Inner projections for a two-electron quantum dot

Two electrons in ℝ² have H = ½(p₁² + p₂² + r₁² + r₂²) + V in oscillator units, with V = 0.5/r at distance r. In effective atomic units that is ω = 4. E is the second level with relative angular momentum 1 (a triplet) and an unexcited centre of mass.

Bounds are rounded outwards (lower ones down, upper ones up). Gaps come from the printed numbers.

Write the state as f(r) times the free r exp(−r²/4). On f, H = 3 + K + V, and means ⟨…⟩ have the weight r³ exp(−r²/2). Here Krᵏ = k rᵏ − k(k + 2) rᵏ⁻², so Kr = −3/r + r and Kr² = −8 + 2r². Its levels are 0, 2, 4, 6, … ⟨Krᵏ⟩ = 0 and ⟨r⟩ = μ = (3/2)√(π/2) ≈ 1.879971 give ⟨r⁻¹⟩ = (1/3)μ, ⟨r²⟩ = 4, ⟨r³⟩ = 5μ, ⟨r⁴⟩ = 24 and ⟨r⁵⟩ = 35μ.

Schwarz's inequality gives V ≥ |g⟩⟨g|/⟨g²/V⟩ for any g. Choosing g = (K − ε)f makes this weaker repulsion solvable: it lifts as many of K's levels above ε as the quadratic form G = ⟨fg⟩ + ⟨g²/V⟩ has negative directions. Try f = 1 − (1/4)r², with Kf = 2 − (1/2)r² and 1/V = r/0.5:
⟨f²⟩ = ⟨1 − (1/2)r² + (1/16)r⁴⟩ = 1 − 2 + 3/2 = 1/2
⟨rf²⟩ = ⟨r − (1/2)r³ + (1/16)r⁵⟩ = μ − (5/2)μ + (35/16)μ = (11/16)μ.
So G ≈ 2.5850(ε − 2)² − 0.50000(ε − 2), negative from 2.000 to 2.193. Hence E − 3 ≥ 2.193.

At ε = 2.262, one of two levels must be lifted:
f = 1 + 0.3r − 0.38r²
g = −0.9/r + 0.778 − 0.3786r + 0.09956r²
⟨fg⟩ ≈ ⟨−0.9/r + 0.508 + 0.1968r − 0.30966r² + 0.173736r³ − 0.0378328r⁴⟩ ≈ −0.19955
⟨g²/V⟩ ≈ ⟨1.62/r − 2.8008 + 2.57353r − 1.53662r² + 0.596507r³ − 0.150774r⁴ + 0.0198244r⁵⟩ ≈ 0.19900.
G ≈ −0.00055 < 0, so E − 3 ≥ 2.262. Bazley's projection on 2, 3, 4, 8 and 16 of K's eigenfunctions gives 2.215, 2.244, 2.254, 2.2649 and 2.2683.

Building f from the first n of 1, r, r², …, with Rayleigh–Ritz in the same, encloses E − 3. Gaps are relative to V's shift of this level, about 0.270.
n | lower | upper | gap | time
3 | 2.2627 | 2.2707 | 3.0% | 10 ms
4 | 2.27002 | 2.27013 | 0.041% | 10 ms
6 | 2.27012315 | 2.27012331 | 5.9×10⁻⁵% | 20 ms
8 | 2.27012330255 | 2.27012330309 | 2.0×10⁻⁷% | 30 ms
So 5.27012330255 ≤ E ≤ 5.27012330309.